How much charge puts FH⁹⁺'s 1sσ level at −50?

An electron in ℝ³ has H = −½Δ − λ(9/r_A + 1/r_B) in atomic units, with A and B fixed 0.4 apart. 1sσ is the lowest level with axial angular momentum 0. We enclose the coupling λ at which its energy is −50.

Bounds are rounded outwards (lower ones down, upper ones up), and the denominator ⟨P·WP⟩ is rounded down. Gaps come from the printed bounds.

Put ξ = (r_A+r_B)/0.4, η = (r_B−r_A)/0.4 and ψ = e^(−2ξ)P(ξ,η). Times 2r_Ar_B, the equation becomes LP = λWP, with W = 4ξ + 3.2η ≥ 0.8 and
LP = −(ξ²−1)(P_ξξ − 4P_ξ) − 2ξ(P_ξ − 2P) − (1−η²)(P_ηη − 4P) + 2ηP_η.
L is symmetric for the weight e^(−4ξ), under which ξ and η are independent, with ⟨ξ⟩ = 5/4, ⟨ξ²⟩ = 13/8, ⟨η²⟩ = 1/3, ⟨η⁴⟩ = 1/5, ⟨η⁶⟩ = 1/7, ⟨η⁸⟩ = 1/9, ⟨η¹⁰⟩ = 1/11 and ⟨η¹²⟩ = 1/13.

λ is the lowest eigenvalue of this problem, and Temple's bound needs a floor ρ under the second. The values of 1/λ are the eigenvalues of the attraction relative to −½Δ + 50. For one charge Z they are (1/10)Z times 1 (once), 1/2, 1/3, …, from hydrogen's levels at m = 0. By Weyl's inequality, the sum's second is at most A's second plus B's first. So 1/λ₂ ≤ (9/10)(1/2) + (1/10)(1), and ρ = 20/11 will do. Adding the two top ones already gives λ ≥ 1.

L acts as
L(1) = 4 + 4ξ − 4η²,
L(η) = 6η + 4ξη − 4η³,
L(η²) = −2 + 10η² + 4ξη² − 4η⁴,
L(η³) = −6η + 16η³ + 4ξη³ − 4η⁵,
L(η⁴) = −12η² + 24η⁴ + 4ξη⁴ − 4η⁶,
so P = 4 + 7η + 7η² + 5η³ + 2η⁴ has LP = 2 + 16ξ + 12η + 28ξη + 30η² + 28ξη² + 52η³ + 20ξη³ + 20η⁴ + 8ξη⁴ − 20η⁵ − 8η⁶ and WP = 16ξ + 12.8η + 28ξη + 22.4η² + 28ξη² + 22.4η³ + 20ξη³ + 16η⁴ + 8ξη⁴ + 6.4η⁵.
Then ⟨P·LP⟩/⟨P·WP⟩ ≈ 681.1455/630.0438, the mean, is between 1.0811 and 1.08111, so λ ≤ 1.08111. The residual f = LP − 1.08WP is
2 − 1.28ξ − 1.824η − 2.24ξη + 5.808η² − 2.24ξη² + 27.808η³ − 1.6ξη³ + 2.72η⁴ − 0.64ξη⁴ − 26.912η⁵ − 8η⁶.
Averaged over η, f² is about 16.92 − 22.47ξ + 8.808ξ², and its exact coefficients give ⟨f²⟩ ≤ 3.16. The variance is at most ⟨f²/W⟩/⟨P·WP⟩, and W ≥ 0.8 puts that under 3.16/(0.8×630.0438) ≤ 0.00627. Temple's bound, mean − variance/(ρ − mean), is λ ≥ 1.0811 − 0.00627/(20/11 − 1.08111) ≥ 1.0725.

Goerisch's device recovers what W ≥ 0.8 wastes: for any polynomial w, ⟨f²/W⟩ ≤ 2⟨fw⟩ − ⟨Ww²⟩ + ⟨(f−Ww)²⟩/0.8. From 3.95 at w = 0, the best w of degrees (0,1) in ξ and η gives 3.42 (λ ≥ 1.07373), (1,2) gives 2.61 (λ ≥ 1.07547), (1,4) gives 1.22 (λ ≥ 1.07847), (2,6) gives 0.599 (λ ≥ 1.07981) and (4,8) gives 0.590 (λ ≥ 1.07982).

At w = 0, dropping any term but the 4 from 4 + 7η + 7η² + 5η³ + 2η⁴ leaves only λ ≤ 1.25 without 7η, only λ ≤ 1.17 without 7η², [0.56, 1.12] without 5η³ and [1.001, 1.086] without 2η⁴.

Lehmann's method maximizes Temple's bound over all P of given degrees in ξ and η, still with ρ = 20/11. The small w has the same degrees as P, and the large w, which the gap refers to, one more in ξ and two more in η. Each row raises whichever degree turns out to help more.
degrees | λ ≥ (small w) | λ ≥ (large w) | λ ≤ | gap/λ | time
(0,0) | none | none | 1.534 | – | 2 ms
(0,1) | 0.434 | 0.979 | 1.181 | 19% | 3 ms
(0,2) | 1.000 | 1.059 | 1.096 | 3.4% | 4 ms
(0,3) | 1.0655 | 1.0761 | 1.0821 | 0.56% | 6 ms
(0,4) | 1.07762 | 1.07998 | 1.08076 | 0.072% | 8 ms
(0,5) | 1.07912 | 1.08045 | 1.08069 | 0.022% | 10 ms
(1,5) | 1.080468 | 1.080555 | 1.080594 | 0.0036% | 30 ms
(1,6) | 1.0805407 | 1.0805827 | 1.0805913 | 0.00080% | 40 ms
(2,6) | 1.0805842 | 1.0805883 | 1.0805900 | 0.00016% | 0.1 s

By scaling, charges 9 and 1 at the distance 0.4λ have the energy (−50)/λ². By the virial theorem, distance times energy falls as they part, so FH⁹⁺ at 0.4 has 1sσ above (−50)/1.080588 ≥ −46.28.